An off-centre donor in a parabolic well and a perpendicular magnetic field

The confinement has ω_z = 2, and B = 3 lies along z. In effective atomic units and without spin, H = ½(p + A)² + 2(z − 0.5)² − 1/r, with A = (−1.5y, 1.5x, 0). Enclose E, the lowest level with L_z = m = −1, in the 3D continuum.

Bounds, including intermediate ones, are rounded outwards (lower ones down, upper ones up), and each ε up to which W ≥ 0 is proved is rounded down. Gaps and percentages come from the printed numbers.

In this sector H = H₀ − 1/r with H₀ = ½p² + 1.125ρ² + 2z² − 2z − 1, where ρ² = x² + y². Its transverse frequency is 1.5. Its spectrum in the sector starts at E₀ = 2·1.5 + 0.5·2 − 1.5 = 2.5.

Dropping the harmonic terms leaves the Coulomb level n = 2, so E ≥ −1/8 − 1.5. By the diamagnetic inequality, 0.235(p + A)² − 1/r ≥ −0.5/0.47. The rest of H is at least 1.5230, so E ≥ 0.4591. The tangent 1.125ρ² ≥ 1.4309 − 0.455/ρ² turns |m| = 1 into 0.3 and n into 1.3, so dropping the well in z, E ≥ −0.3650. Giving 0.115p² to the attraction puts its level n = 2 at −0.125/0.23. Then H₀ − 0.115p² starts at 4·√0.77 − 1.5 ≥ 2.0099. Together, E ≥ 1.4664. From above, the trial function r e^(−λr) with nℓ = 2p has ⟨H⟩ = 0.5λ² − 0.5λ − 1 + 9.75/λ², and λ = 2.2 gives E ≤ 2.3345.

To prove E ≥ ε, show that H − ε has no negative eigenvalue. For a share t of the kinetic energy, write H − ε = [t(p² + λ²)/2 − 1/r] + W. The bracket is diagonal in the Sturmians, which are Coulomb functions with the common exponent λ and ⟨1/r⟩ = 1. Its entries are tλn − 1, with n = radial nodes + ℓ + 1, so only the first few are negative. If W ≥ 0, then W ≥ WP(PWP)⁻¹PW for any projector P (Aronszajn), and with P on a few Sturmians that leaves a finite matrix. For one function φ, with w = ⟨s, Wφ⟩ on each Sturmian s, the determinant changes sign, so that one negative eigenvalue is lifted, if ⟨φ, Wφ⟩ + Σw²/(tλn − 1) < 0. Sturmians left out of a table have w = 0.

Take t = 0.1791, λ = 2.5 and ε = 1.562. Then H₀ − 0.08955p² starts at 4·√0.8209 − 1.5 ≥ 2.1241. That is at least ε + tλ²/2 = 2.1216875, so W ≥ 0. For the single Sturmian φ with nℓ = 2p,
  Wφ = [4.1045/r − 5.687 + 1.125ρ² + 2z² − 2z]φ.
The table has each operator's element between s and φ at λ = 1. By scaling, w is their sum with the weights −5.687/2.5 = −2.2748, 1.125/2.5³ = 0.072, 2/2.5³ = 0.128 and −2/2.5² = −0.32, plus 4.1045 for s = φ.
s (nℓ) | overlap | ρ² | z² | z | w | tλn − 1 | w²/(tλn − 1)
2p | 2 | 12 | 3 | 0 | 0.8029 | −0.1045 | −6.169
3p | −1 | −18 | −9/2 | 0 | 0.4028 | 0.34325 | 0.4727
3d | 0 | 0 | 0 | 3 | −0.9600 | 0.34325 | 2.685
4p | 0 | 18√10/5 | 9√10/10 | 0 | 1.184 | 0.791 | 1.772
4d | 0 | 0 | 0 | −√6/2 | 0.3919 | 0.791 | 0.1942
4f | 0 | −8√15/5 | 8√15/5 | 0 | 0.3470 | 0.791 | 0.1522
5p | 0 | −6√5/5 | −3√5/10 | 0 | −0.2791 | 1.23875 | 0.06288
5f | 0 | 2√30/5 | −2√30/5 | 0 | −0.1227 | 1.23875 | 0.01215
The last column and ⟨φ, Wφ⟩ = 0.8029 add up to −0.015 < 0. That lifts the bracket's only negative entry, so E ≥ 1.562.

Now P takes all Sturmians with n ≤ N. The upper bound is Rayleigh–Ritz's in the same shells, with its own λ, and both are checked in interval arithmetic.
N | functions | λ | t | lower | upper | gap/binding | seconds, given λ
2 | 1 | 2.7 | 0.1621 | 1.568 | 2.34 | 0.85 | 0.03
3 | 3 | 3.5 | 0.1124 | 1.579 | 1.76 | 0.20 | 0.03
4 | 6 | 4.5 | 0.0752 | 1.5852 | 1.637 | 0.057 | 0.02
6 | 15 | 4 | 0.09045 | 1.59116 | 1.5958 | 0.0051 | 0.03
8 | 28 | 4 | 0.09042 | 1.591459 | 1.59175 | 3.2e-4 | 0.05
11 | 55 | 6 | 0.04537 | 1.591473 | 1.5915089 | 4.0e-5 | 0.06
15 | 105 | 6 | 0.045 | 1.59150413 | 1.59150440 | 3.0e-7 | 0.04
The binding energy obeys 0.90849560 ≤ E₀ − E ≤ 0.90849587, and relative gaps use its lower end. The earlier lower bounds fall short of the best upper one by 354% (free atom), 125% (diamagnetic inequality), 215% (tangent), 14% (shared kinetic energy) and 3.2% (one-function projection). For a host like GaAs (mass 0.067, permittivity 12.5) the energy unit is 11.7 meV, so this level lies about 10.6 meV below E₀ at 20.3 T.

Keeping only the lowest angular momenta, at N = 11 and the same λ, with t searched afresh:
max ℓ | its weight in ψ at N = 15 (uncertified) | lower | upper
1 | 0.83533 | 1.37 | 2.04
2 | 0.16203 | 1.5903 | 1.605
3 | 0.00214 | 1.59114 | 1.5941
4 | 4.4e-4 | 1.591424 | 1.59196
5 | 5.7e-5 | 1.591463 | 1.5915139

At N = 11 and λ = 6, a small t leaves more Sturmians with tλn < 1, and a large t makes W ≥ 0 fail sooner:
t | 1/(tλ) | W ≥ 0 is proved up to ε = | lower
0.005 | 33.3 | 2.3999 | none found
0.01 | 16.7 | 2.2999 | none found
0.02 | 8.33 | 2.0997 | 1.59069
0.04537 | 3.67 | 1.5915 | 1.591473
0.09 | 1.85 | 0.6957 | 0.695

The best Ritz function's moments (uncertified), with the first trial's in brackets, are ⟨1/r⟩ ≈ 0.949 (1.10), ⟨ρ²⟩ ≈ 1.19 (1.24), ⟨z²⟩ ≈ 0.421 (0.310) and ⟨z⟩ ≈ 0.429 (0).

Other levels, bounded the same way:
sector | level | lower | upper | level − E ≥ | ≤
m = 0 | 1 | 1.06131 | 1.06132 | −0.53020 | −0.53018
m = −2 | 1 | 1.77559 | 1.77561 | 0.18408 | 0.18411
m = −3 | 1 | 1.87833 | 1.87834 | 0.28682 | 0.28684

The sector's lowest level of H + gz is concave in g, and its slope is the mean ⟨z⟩. So the chords between lower bounds at ±g and E ≤ 1.59150440 enclose that mean.
g | lower at g | lower at −g | mean ≥ | ≤
0.6 | 1.80886189 | 1.29293507 | 0.36 | 0.50
0.06 | 1.61684216 | 1.56535436 | 0.422 | 0.436
0.006 | 1.59407441 | 1.58892574 | 0.4283 | 0.4298